Certifying the spin gap of isoxazole in the Pariser–Parr–Pople model

The molecule is C₃H₃NO, with the SMILES c1cnoc1. Its five heavy atoms, numbered in that order, have one π orbital each, and the five bonds are 1–2–3–4–5 and 1–5. The Hamiltonian is H = −t Σ hᵢⱼ + Σ εᵢnᵢ + U Σ nᵢ↑nᵢ↓ + Σ Vᵢⱼ(nᵢ − zᵢ)(nⱼ − zⱼ), where hᵢⱼ = Σσ (c†ᵢσ cⱼσ + h.c.) hops along a bond. Here t = 2.4 eV and U = 11.26 eV. The site energy εᵢ is −2 eV on nitrogen 3, −12 eV on oxygen 4, and 0 elsewhere. The core charge zᵢ is 2 on atom 4, and 1 elsewhere. The geometry is idealized as flat, with bonds of 1.4 Å and regular rings. The last sum has each pair of atoms once. At r Å apart, Vᵢⱼ is Ohno's form U/√(1 + (Ur/14.4)²) rounded to 0.01 eV, which at the shortest distances gives 7.59 eV at 1.40 Å and 5.54 eV at 2.265 Å.

For six π electrons in this finite lattice model, E(S) is the lowest energy with total spin S. Which spin lies lowest, and by how much?

Bounds are rounded outwards (lower ones down, upper ones up). Gaps and percentages come from the rounded numbers.

The Hückel levels are −13.012, −3.905, −2.259, 1.463 and 3.714 eV, so six free electrons close a shell below a gap of 3.722 eV. Atom by atom, the frontier orbitals are (0.54, −0.07, −0.61, 0.01, 0.58) at −2.259 eV and (0.18, 0.52, −0.50, 0.20, −0.63) at 1.463 eV.

S | multiplets | free electrons | E(S) ≤ (numerical eigenvector)
0 | 50 | −38.35 | −25.393
1 | 45 | −34.63 | −21.796
2 | 5 | −27.01 | −17.162

The trial states suggest Δ = E(1) − E(0) ≈ 3.597 eV, but a positive lower bound on Δ needs a lower bound on E(1) above −25.393 eV. We minimize ⟨H⟩ over moments for which ⟨A†B⟩ is a positive semidefinite matrix, and verify the dual solution in interval arithmetic. The sector enters as ⟨A†Z⟩ = 0 for Z = Σnᵢ − 6 and the total Sᶻ − S and S⁺, which annihilate a multiplet's top state. Operators that lead to an impossible sector are set to annihilate the state. Rung 0 draws A and B from 1, cᵢσ, nᵢ, nᵢ↑nᵢ↓, cᵢ↑cᵢ↓ and the spins Sᵢ, and each later rung adds a family, all together with adjoints, spin-rotated images and i ↔ j.

rung | added | moments | seconds | E(0) ≥ | E(1) ≥ | Δ ≥ | Δ ≤
0 | – | 80 and 145 | 0.1 | −28.649 | −24.138 | 1.255 | 6.853
1 | nᵢ↓cᵢ↑ on the 5 atoms | 110 and 205 | 0.2 | −26.882 | −23.072 | 2.321 | 5.086
2 | c†c and cc on all 10 pairs (the D, Q and G conditions) | 260 and 595 | 1.7 | −25.423 | −21.798 | 3.595 | 3.627

Rung 0 is the first to prove Δ > 0, and the last bracket is 0.89% as wide as the expected gap. For the other spins, a certified diagonalization gives E(2) ≥ −17.163 eV. So the ground state is a singlet, and these bounds put every other spin at least 3.595 eV higher. Here the sectors are small enough for verified Cholesky factorizations of H − E. With the numerical eigenvectors they give −25.3932 ≤ E(0) ≤ −25.3931 eV and −21.7970 ≤ E(1) ≤ −21.7969 eV, so 3.5961 ≤ Δ ≤ 3.5963 eV. The differences of each rung's two lower bounds, 3.810 and 3.625 eV from rung 1 on, are only estimates. At rung 2, a rotation-invariant mixture with only ⟨S²⟩ ≥ 2 has 260 moments and gives E(1) ≥ −22.731 eV, a loss of 0.933 eV. Keeping Sᶻ = 1 but dropping the condition on S⁺ gives −21.798 eV, with no loss at these digits.

Some uncertified moments at rung 2, beside the trial states', are:

moment | S = 0, optimum | S = 0, trial | S = 1, optimum | S = 1, trial
⟨Sᶻ₁⟩ | 0.000 | 0.000 | 0.035 | 0.037
⟨Sᶻ₂⟩ | 0.000 | 0.000 | 0.122 | 0.122
⟨Sᶻ₃⟩ | 0.000 | 0.000 | 0.359 | 0.359
⟨Sᶻ₄⟩ | 0.000 | 0.000 | 0.114 | 0.114
⟨Sᶻ₅⟩ | 0.000 | 0.000 | 0.369 | 0.369
⟨h₁₂⟩ | 1.190 | 1.194 | 1.512 | 1.512
⟨h₁₅⟩ | 1.414 | 1.419 | 0.759 | 0.756
⟨h₂₃⟩ | 1.389 | 1.393 | 0.507 | 0.509
⟨h₃₄⟩ | 0.874 | 0.877 | 0.692 | 0.692
⟨h₄₅⟩ | 1.062 | 1.063 | 0.425 | 0.426
electrons per orbital at −3.905 | 1.943 | 1.946 | 1.760 | 1.761
electrons per orbital at −2.259 | 1.942 | 1.946 | 1.187 | 1.186
electrons per orbital at 1.463 | 0.201 | 0.197 | 1.005 | 1.004
electrons per orbital at 3.714 | 0.040 | 0.036 | 0.115 | 0.116